Bazley's bounds for two particles on a sphere around a magnetic monopole, with Rydberg-dressed repulsion

Two charged particles on a sphere that is pierced evenly by six flux quanta have H = ½(π₁² + π₂²) + V, with V = 50/(1 + r⁶) along the chord r, for unit radius. The π are kinetic momenta, every Landau level is kept, and there is no Zeeman term. E is the lowest level with total angular momentum 0, whose states are spatially symmetric.

Bounds are rounded outwards (lower ones down, upper ones up). Gaps come from the printed numbers.

Write the state as f(r) times the free state in the lowest Landau level. On f, H = 3 + K + V, and means ⟨…⟩ have the weight r¹³ on [0, 2]. Here Krᵏ = ¼k(k + 14) rᵏ − k(k + 12) rᵏ⁻², so Kr² = −28 + 8r². ⟨Krᵏ⟩ = 0 gives ⟨r²⟩ = 7/2, ⟨r⁴⟩ = 112/9, ⟨r⁶⟩ = 224/5, ⟨r⁸⟩ = 1792/11 and ⟨r¹⁰⟩ = 1792/3.

K has eigenfunctions f₀ = 1 and f₁ = 1 − (2/7)r², at 0 and 8, and ⟨f₁²⟩ = ⟨1 − (4/7)r² + (4/49)r⁴⟩ = 1 − 2 + 64/63 = 1/63. If P projects on the first n, Schwarz's inequality gives Bazley's V ≥ P(PV⁻¹P)⁻¹P. K plus this smaller operator is an n × n matrix with all other levels untouched, so its levels are lower bounds. V⁻¹ = (1 + r⁶)/50 needs
⟨f₀|1 + r⁶|f₀⟩ = ⟨1 + r⁶⟩ = 1 + 224/5 = 229/5
⟨f₀|1 + r⁶|f₁⟩ = ⟨1 − (2/7)r² + r⁶ − (2/7)r⁸⟩ = 1 − 1 + 224/5 − 512/11 = −96/55
⟨f₁|1 + r⁶|f₁⟩ = ⟨1 − (4/7)r² + (4/49)r⁴ + r⁶ − (4/7)r⁸ + (4/49)r¹⁰⟩ = 241/495.
Normalized, V⁻¹ ≈ [[0.9160, −0.2771], [−0.2771, 0.6135]], which is inverted before rounding.
n = 1 gives the level 50/(229/5) ≈ 1.092 < 8, so E − 3 ≥ 1.091.
For n = 2, inverting and adding K gives [[1.2645, 0.5711], [0.5711, 9.8881]], with lowest eigenvalue 5.5763 − √(4.3118² + 0.5711²) ≈ 1.227 < 18, so E − 3 ≥ 1.226.

Rayleigh–Ritz in the same functions gives upper bounds. Here are the bounds on E − 3, with gaps relative to V's shift of this level, about 1.24.
n | lower | upper | gap
1 | 1.091 | 1.307 | 17%
2 | 1.226 | 1.243 | 1.4%
4 | 1.239707 | 1.239735 | 0.0023%
8 | 1.239729933 | 1.239730027 | 7.6×10⁻⁶%
16 | 1.23973001705 | 1.23973001706 | 8.1×10⁻¹⁰%
Altogether 4.23973001705 ≤ E ≤ 4.23973001706.